Ground-state bootstrap of three coupled Kerr oscillators with one-photon driving

Bosonic modes a, b and c have, with no cut-off on the number of quanta,
  H = a†²a² − 3a†a + 2(a† + a) + b†²b² − 3b†b + 2(b† + b) + c†²c² − 3c†c + 2(c† + c) + (a†b + b†a) + (b†c + c†b) + (a†c + c†a).
Bound its lowest eigenvalue E₀ on both sides.

Bounds, including derived ones, are rounded outwards (lower ones down, upper ones up). Widths and growth factors come from the printed numbers.

Means are taken in a ground state, averaged over (b, c) → (c, b), (a, b) → (b, a) and complex conjugation, so they are real. The equations of motion are
  [a, H] = 2a†a² − 3a + b + c + 2
  [b, H] = 2b†b² + a − 3b + c + 2
  [c, H] = 2c†c² + a + b − 3c + 2
Stationarity, ⟨[O, H]⟩ = 0, gives
  O = a: 2⟨a†a²⟩ − 3⟨a⟩ + ⟨b⟩ + ⟨c⟩ + 2 = 0
  O = a²: 4⟨a†a³⟩ − 4⟨a²⟩ + 2⟨ab⟩ + 2⟨ac⟩ + 4⟨a⟩ = 0
  O = ab: 2⟨a†a²b⟩ + 2⟨b†ab²⟩ + ⟨a²⟩ − 6⟨ab⟩ + ⟨ac⟩ + ⟨b²⟩ + ⟨bc⟩ + 2⟨a⟩ + 2⟨b⟩ = 0
  O = b: 2⟨b†b²⟩ + ⟨a⟩ − 3⟨b⟩ + ⟨c⟩ + 2 = 0
  O = c: 2⟨c†c²⟩ + ⟨a⟩ + ⟨b⟩ − 3⟨c⟩ + 2 = 0
No operator lowers the ground energy, so ⟨O†[H, O]⟩ ≥ 0:
  O = a: −2⟨a†²a²⟩ + 3⟨a†a⟩ − ⟨b†a⟩ − ⟨c†a⟩ − 2⟨a⟩ ≥ 0
  O = a†: 2⟨a†²a²⟩ + ⟨a†a⟩ + ⟨b†a⟩ + ⟨c†a⟩ + 2⟨a⟩ − 3 ≥ 0
  O = a†a: −⟨b†a⟩ − ⟨c†a⟩ − 2⟨a⟩ ≥ 0
  O = a†b: 2⟨a†²b†a²b⟩ − 2⟨a†b†²ab²⟩ − ⟨a†b†a²⟩ + 4⟨a†b†ab⟩ − ⟨a†c†ab⟩ + ⟨b†²ab⟩ + ⟨b†c†ab⟩ − 2⟨b†²b²⟩ − 2⟨a†ab⟩ + 2⟨b†ab⟩ − ⟨b†a⟩ − ⟨c†b⟩ − 2⟨b⟩ ≥ 0

By themselves, squares O†O with O above degree 2 add nothing, since their leading terms can't cancel. They count in the rows that impose both ⟨O†O⟩ ≥ 0 and ⟨O†[H, O]⟩ ≥ 0. The table has the least and greatest ⟨H⟩ that the constraints allow, for all O up to a degree, from exactly checked semidefinite duals. The width between them is relative to 4.34, the best upper bound's gain over the best coherent state, whose energy is about −16.

constraints | free moments | lower | upper | width | seconds
squares only | 28 | −21.06 | none | — | 0.08
both, degree 2 | 44 | −20.99 | −11.80 | 2.1 | 0.3
both, degree 3 | 155 | −20.62 | −19.09 | 0.35 | 11

A trial state with 18 oscillator states a mode gives E₀ ≤ −20.34. With constraints left out at degree 3, each bound's distance from the opposite end of the best interval, [−20.62, −20.34], grows by the factor in brackets:

restriction | lower | upper
O above degree 2 only annihilates | −20.90 (×2.0) | −12.47 (×5.3)
O above degree 2 has at most one creation operator | −20.72 (×1.4) | −13.22 (×4.8)
no O above degree 2 mixes modes | −20.80 (×1.6) | −14.59 (×3.9)
⟨O†[H, O]⟩ ≥ 0 only to degree 2, stationarity kept | −20.66 (×1.1) | −13.28 (×4.8)
⟨O†O⟩ only to degree 2 | −20.88 (×1.9) | −17.19 (×2.2)

With ⟨H⟩ at most the trial state's energy, the constraints bound other means, beside uncertified values.

mean of | certified at degree 3 | an optimum with squares only
a†a | [2.17, 2.65] | 2.44
a†²a² | [3.0, 4.9] | 3.91
a† + a | [−1.39, −1.10] | −1.24
a†² + a² | [−0.7, 1.7] | 0.047
a†b + b†a | [−1.39, −0.55] | −1.13
a†b† + ab | [0.004, 1.8] | 1.08
a†b†ab | [4.6, 7.0] | 5.92

The best coherent state, rounded to a = −1.4, b = −0.2 + 1.4i and c = −0.3 − 1.4i, gives E₀ ≤ −15.985. On the Fock states |2, 3, 1⟩, |2, 3, 2⟩, |2, 3, 3⟩, |3, 2, 2⟩, |3, 2, 3⟩,
  H = [−10, 2√2, 0, 0, 0; 2√2, −11, 2√3, 3, 0; 0, 2√3, −10, 0, 3; 0, 3, 0, −11, 2√3; 0, 0, 3, 2√3, −10],
and the vector (−0.39, 1, −0.77, −0.87, 0.72) gives E₀ ≤ −17.3. The ratio ⟨a†²a²⟩/⟨a†a⟩² is in [0.42, 1.05], which doesn't decide between bunching and antibunching.